Ising triangular-lattice fragment of six spins with a mode that stretches two bonds

With Pauli matrices X, Y, Z, and no cut-off on the quanta, whose energy is the unit,
H = h + a†a + gV(a + a†), g = 0.6,
h = 0.5(X₁ + X₂ + X₃ + X₄ + X₅ + X₆) − 0.25(Z₁Z₂ + Z₂Z₃ + Z₂Z₆ + Z₃Z₄ + Z₃Z₅ + Z₄Z₅),
V = Z₁Z₂ + Z₄Z₅.
Enclose the lowest energy E.

Bounds are rounded outwards (lower ones down, upper ones up). Gaps come from the printed numbers.

h has the lowest level −3.2145. With |A|² = A†A, dropping |a + gV|² leaves h − 0.36V² ≥ −4.144, where
V² = 2 + 2Z₁Z₂Z₄Z₅.
The bound ignores the commutators
C = [h, V] = −i(Y₁Z₂ + Z₁Y₂ + Y₄Z₅ + Z₄Y₅),
D = [V, C] = −2(X₁ + X₂ + X₄ + X₅),
C†C = 4 + 2(X₁X₂ + X₄X₅) + 2(Y₁Z₂Y₄Z₅ + Y₁Z₂Z₄Y₅ + Z₁Y₂Y₄Z₅ + Z₁Y₂Z₄Y₅).

Eigenstates have ⟨[H, Va]⟩ = ⟨(C − V)a − gV²⟩ = 0. Adding cg times this and its adjoint turns the square into |a + g(1 − c)V − gcC|², and leaves h − g²[(1 + c²)V² − c(1 − c)D + c²C†C]. Its lowest level, a lower bound on E for any c, is at least −3.983 at c = 0.1, −3.949 at 0.15, −3.945 at 0.2, −3.974 at 0.25 and −4.037 at 0.3 (near the best of eleven values tried, 20 ms in all). For c = 0.2 the operator is
h − 0.3744V² + 0.0576D − 0.0144C†C = −0.8064 + 0.3848(X₁ + X₂ + X₄ + X₅) + 0.5(X₃ + X₆) − 0.0288(X₁X₂ + X₄X₅) − 0.25(Z₁Z₂ + Z₂Z₃ + Z₂Z₆ + Z₃Z₄ + Z₃Z₅ + Z₄Z₅) − 0.0288(Y₁Z₂Y₄Z₅ + Y₁Z₂Z₄Y₅ + Z₁Y₂Y₄Z₅ + Z₁Y₂Z₄Y₅) − 0.7488Z₁Z₂Z₄Z₅.

The adiabatic bound works with the coordinate q = (a + a†)/2 instead. The zero-point energy of an oscillator of frequency κ gives a†a ≥ (1 − κ²)q² − (1 − κ)/2, and what is left can be minimized at each q. The lowest level of h + 1.2qV is concave in q, so it lies above its chords, and its slope is at most 2.4 in size. At q = −1.4, −1.2, …, 1.4 it is at least −5.644, −5.211, −4.791, −4.391, −4.017, −3.684, −3.408, −3.215, −3.128, −3.162, −3.308, −3.546, −3.85, −4.201, −4.583. With κ = 0.2 the worst piece is −2.691 + 2.1q + 0.96q² − 0.4, at q ≈ −1.094, so E ≥ −4.240. A finer and wider grid gives −4.238 at κ = 0.2, and a coherent state at q = −1.05 gives E ≤ −3.791.

Ritz gives −3.548 with 1 quantum, −3.715 with 2, −3.833 with 4 and −3.850284 with 8. From below, E ≥ x if every 64×64 pivot Fₙ = h + n − x − (n + 1)g²VFₙ₊₁⁻¹V is positive, where a completed square shows Fₙ ≥ n/2 for large n. With that and Ritz at 20 quanta, E is in [−3.8503161, −3.8503160] (90 ms). Relative to the shift from h's level (≈ 0.636) the gaps are 46% (square), 15% (commutator) and 61% (adiabatic).

uncertified means | h | V² | D | C†C
lowest level at c = 0 | −3.08 | 2.95 | 6.21 | 5.63
at c = 0.2 | −2.93 | 3.24 | 4.98 | 5.97
Ritz state, with ⟨a†a⟩ ≈ 0.94 | −2.79 | 3.32 | 4.25 | 7.00

As g varies, with the lower bounds on the left:
g | square | commutator (c) | adiabatic (κ) | E | coherent state
0.15 | −3.265 | −3.247 (0.2) | −3.330 (0.88) | [−3.238, −3.237] | −3.223
0.3 | −3.421 | −3.352 (0.2) | −3.504 (0.65) | [−3.315, −3.314] | −3.261
0.45 | −3.703 | −3.561 (0.2) | −3.780 (0.4) | [−3.486, −3.485] | −3.401
0.6 | −4.144 | −3.945 (0.2) | −4.238 (0.2) | [−3.851, −3.850] | −3.791
0.9 | −5.617 | −5.444 (0.1) | −5.854 (0.1) | [−5.387, −5.386] | −5.370
1.2 | −7.950 | −7.853 (0.05) | −8.304 (0.05) | [−7.819, −7.818] | −7.813